Is Seidl's plan optimal for two electrons with a softened Coulomb repulsion?

On a continuous line, the unit cells from x = 0 to 7 have constant densities ρ = A 0.15, B 0.25, C 0.4, D 0.4, E 0.4, F 0.25, G 0.15. Pairs at distance d repel with w = 1/√(d² + 12.25). V is the least mean repulsion of any plan, a joint distribution of the 2 positions with density ρ.

Bounds on V are rounded outwards (lower ones down, upper ones up), and percentages come from the printed numbers. Numbers after “at least” are rounded down, and those after “within” up, as is the constant κ.

With ∫xρ = 7 and ∫x²ρ ≈ 30.167, the mean d² of a pair is at most 2(30.167 − 49/2) ≈ 11.33, which would need a fixed centre of mass. As w is falling and convex in d², V ≥ 0.205.

The running totals of ρ are 0.15, 0.4, 0.8, 1.2, 1.6, 1.85, 2. Seidl's plan puts particles where they reach t and t + 1, for t uniform in (0, 1), moving linearly through
t | positions | repulsion, at the unrounded positions
0 | 0, 3.5 | 0.202
0.15 | 1, 3.88 | 0.221
0.2 | 1.2, 4 | 0.223
0.4 | 2, 4.5 | 0.232
0.6 | 2.5, 5 | 0.232
0.8 | 3, 5.8 | 0.223
0.85 | 3.13, 6 | 0.221
1 | 3.5, 7 | 0.202
Integrating over t gives V ≤ 0.2231988. The plan would be optimal if w were convex in d, but w is concave below d ≈ 2.47. The tangent at d = 4.46 stays under w down to 0, and using it on that stretch makes w convex and gives V ≥ 0.2170163. The two differ because neighbours come within 2.50.

A plan on cell centres becomes a continuous one, with the same distances, when all particles slide together across their cells. This one gives V ≤ 0.2221:
probability | cells | d | repulsion, rounded
0.15 | AE | 4 | 0.1881
0.25 | BE | 3 | 0.2169
0.25 | CF | 3 | 0.2169
0.15 | CG | 4 | 0.1881
0.2 | DD | 0 | 0.2857

For a lower bound, take any plan and round each coordinate up or down at random, independently and without bias, to a mesh of spacing h. That adds a variance of h²/6 on average, so if w″ ≤ κ the repulsion rises by at most κh²/6 for each pair. Here w″ peaks at d² = 18.375, and κ = 0.00473 suffices. Whatever the plan, each cell's weight goes equally to its ends, giving node occupations m. So for any potential u on the nodes, the rounded plan costs at least the mesh bound, Σmu + min(repulsion − Σu), minimized over all their configurations. For h = 1, with an optimal u rounded:
x = 0, 1, 2, 3, 4, 5, 6, 7: m = 0.075, 0.2, 0.325, 0.4, 0.4, 0.325, 0.2, 0.075; u = 0, 0.0288, 0.0576, 0.0866, 0.0976, 0.0688, 0.0398, 0.011
Rounded down, Σmu is 0.12930 and the minimum is 0.09051, with particles at 4 and 4.

Finer meshes, with upper bounds from sliding plans across cells of side h (the best of which stands for V in gap/V), give
h | nodes | mesh bound | κh²/6, rounded up | V ≥ | V ≤ | gap/V | time
1 | 8 | 0.2198 | 0.0008 | 0.2190 | 0.2221 | 1.4% | 0.01 s
1/2 | 15 | 0.22074 | 0.00020 | 0.22054 | 0.22133 | 0.36% | 0.01 s
1/4 | 29 | 0.220968 | 0.000050 | 0.220918 | 0.221120 | 0.091% | 0.01 s
1/8 | 57 | 0.221025 | 0.000013 | 0.221012 | 0.221069 | 0.026% | 0.02 s
1/16 | 113 | 0.2210409 | 0.0000031 | 0.2210378 | 0.2210541 | 0.0074% | 0.04 s
1/32 | 225 | 0.2210465 | 0.0000008 | 0.2210457 | 0.2210489 | 0.0014% | 0.09 s

In the finest mesh plan, particles come as close as 0.031, and the centre of mass has variance 0.51, against 0.85 in Seidl's. A particle's mean distance to its nearest neighbour, by its cell, is (uncertified)
cell | A | B | C | D | E | F | G
Seidl's plan | 3.19 | 2.69 | 2.58 | 3.10 | 2.58 | 2.69 | 3.19
mesh plan | 3.72 | 3.22 | 3.34 | 0.50 | 3.34 | 3.22 | 3.72

The best of these bounds are 0.2210457 ≤ V ≤ 0.2210489, so Seidl's plan is too high by at least 0.97%. Changing the range in w = 1/√(d² + s), and taking the better of the mesh h = 1/16 and the bounds from Seidl's plan:
s | V ≥ | V ≤ | Seidl's plan | which is
1 | 0.3388 | 0.3389 | 0.3389 | optimal, as the tangent at d = 1.28 leaves w unchanged at all its distances
4 | 0.291616 | 0.291624 | 0.291624 | within 0.0028%, but not proved optimal
30.25 | 0.15933 | 0.15934 | 0.16197 | too high by at least 1.6%
110.25 | 0.09102 | 0.09103 | 0.09200 | too high by at least 1.0%